Bound states of a network with seven attractive vertices and one lead

The wires are BC, BF, CG of length 1; AB, AD, BH, CF, DE, DG, EH of length 2. A half-infinite lead starts at C. A continuous ψ has the energy ∫ψ′² + Σαψ(vertex)², with α = −2 at A, C and G; α = −1 at B, E, F and H; α = 0 at D. Count the levels λ = −κ² below the continuum, and bound them.

Bounds on λ and κ are rounded outwards (lower ones down, upper ones up), and for the supersolution κ coth κℓ is rounded down and κ/sinh κℓ up. Percentages and factors come from the printed bounds, and are rounded up.

For given vertex values, named after the vertices, the least energy is approached with ψ linear on the wires and nearly constant on the leads:

−A² + 2B² + C²/2 + 3D²/2 + F²/2 − G²/2 − AB − AD − 2BC − 2BF − BH − CF − 2CG − DE − DG − EH
= −(A + B/2 + D/2)² + (1/2)(F − 2B − C)² − (1/2)(G + 2C + D)² + 2(C − B + D/2)² − (7/4)(B − 5D/7 + 2H/7)² + (37/14)(D − 7E/37 − 5H/37)² − (7/74)(E + 6H)² + (7/2)H².

With four negative squares, there are exactly four negative levels.

Cutting every wire at its midpoint lowers all levels, and forcing ψ = 0 at a vertex's neighbours raises the lowest. Either way, each attractive vertex is left at the centre of a star, whose κ solves one equation.

vertex | cut star | pinned star
A | κ[2 tanh(κ)] = 2, κ ≤ 1.2 | κ[2 coth(2κ)] = 2, κ ≥ 0.957
B | κ[2 tanh(κ/2) + 2 tanh(κ)] = 1, κ ≤ 0.602 | unbound: Σ1/ℓ = 3 ≥ 1
C | κ[1 + 2 tanh(κ/2) + tanh(κ)] = 2, κ ≤ 0.818 | unbound: Σ1/ℓ = 5/2 ≥ 2
E, H | κ[2 tanh(κ)] = 1, κ ≤ 0.772 | unbound: Σ1/ℓ = 1 ≥ 1
F | κ[tanh(κ/2) + tanh(κ)] = 1, κ ≤ 0.888 | unbound: Σ1/ℓ = 3/2 ≥ 1
G | κ[tanh(κ/2) + tanh(κ)] = 2, κ ≤ 1.362 | κ[coth(κ) + coth(2κ)] = 2, κ ≥ 0.742

So −1.86 ≤ λ₁ ≤ −0.915.

For given vertex values, the least energy plus κ²∫ψ² is a quadratic form. Its matrix Q has the diagonal α + κ×(leads) + Σκ coth κℓ and the off-diagonals −κ/sinh κℓ. At κ = 1.03, (κ coth κℓ, κ/sinh κℓ) is (1.330, 0.843) for ℓ = 1; (1.064, 0.267) for ℓ = 2. Rounded down and applied to (19, 5, 9, 4, 2, 5, 22, 2), Q gives

A: 0.128×19 − 0.267×(5 + 4) = 0.029
B: 3.788×5 − 0.267×(19 + 2) − 0.843×(9 + 5) = 1.531
C: 2.754×9 − 0.843×(5 + 22) − 0.267×5 = 0.69
D: 3.192×4 − 0.267×(19 + 2 + 22) = 1.287
E: 1.128×2 − 0.267×(4 + 2) = 0.654
F: 1.394×5 − 0.843×5 − 0.267×9 = 0.352
G: 0.394×22 − 0.843×9 − 0.267×4 = 0.013
H: 1.128×2 − 0.267×(5 + 2) = 0.387

Such a positive vector with no negative row (a supersolution) makes Q positive semidefinite, so λ₁ ≥ −1.0609. In general Q has one negative pivot for each level below −κ². Take the pivots from A to H.

At κ = 1.02 they are 0.110, 3.10, 2.49, 2.35, 1.08, 1.03, 0.0061, 0.347, and at 1.019 the negative one is H's −1.2, so −1.0404 ≤ λ₁ ≤ −1.0383.
At κ = 0.961 they are 0.0061, −9.97, 2.62, 7.36, 0.995, 1.13, 0.0023, 0.917, and at 0.96 the negative ones are B's −15 and G's −0.0025, so −0.9236 ≤ λ₂ ≤ −0.9216.
At κ = 0.61 they are −0.547, 2.98, 1.28, 2.43, 0.389, 0.168, −2.29, 0.0022, and at 0.609 the negative ones are A's −0.55, G's −2.3 and H's −0.0014, so −0.3721 ≤ λ₃ ≤ −0.3708.
At κ = 0.422 they are −0.773, 2.60, 0.790, 2.06, 0.131, −0.547, −0.0012, 3.88, and at 0.421 the negative ones are A's −0.77, F's −0.55, G's −0.0095 and H's −0.50, so −0.17809 ≤ λ₄ ≤ −0.17724.

Against those upper bounds, κ² of the deepest cut stars overstates the binding energies by at most 79%, 57%, a factor of 2.2 and a factor of 3.8, and the supersolution, with κ set just above the numerical ground state's, overstates the first by at most 2.2%.

With R the inverse of the zero-energy form's matrix, changing one α by −1/Rᵥᵥ makes that form singular, and a level passes through zero.

vertex | α | Rᵥᵥ | the count becomes
A | −2 | −6/7 | 3 for α ≥ −5/6 ≈ −0.833
B | −1 | −2/7 | 3 for α ≥ 5/2
C | −2 | 0 | 4 for every α
D | 0 | 2/7 | 5 for α < −7/2
E | −1 | −2/7 | 3 for α ≥ 5/2
F | −1 | −6/7 | 3 for α ≥ 1/6 ≈ 0.167
G | −2 | −8/7 | 3 for α ≥ −9/8 ≈ −1.13
H | −1 | 2/7 | 5 for α < −9/2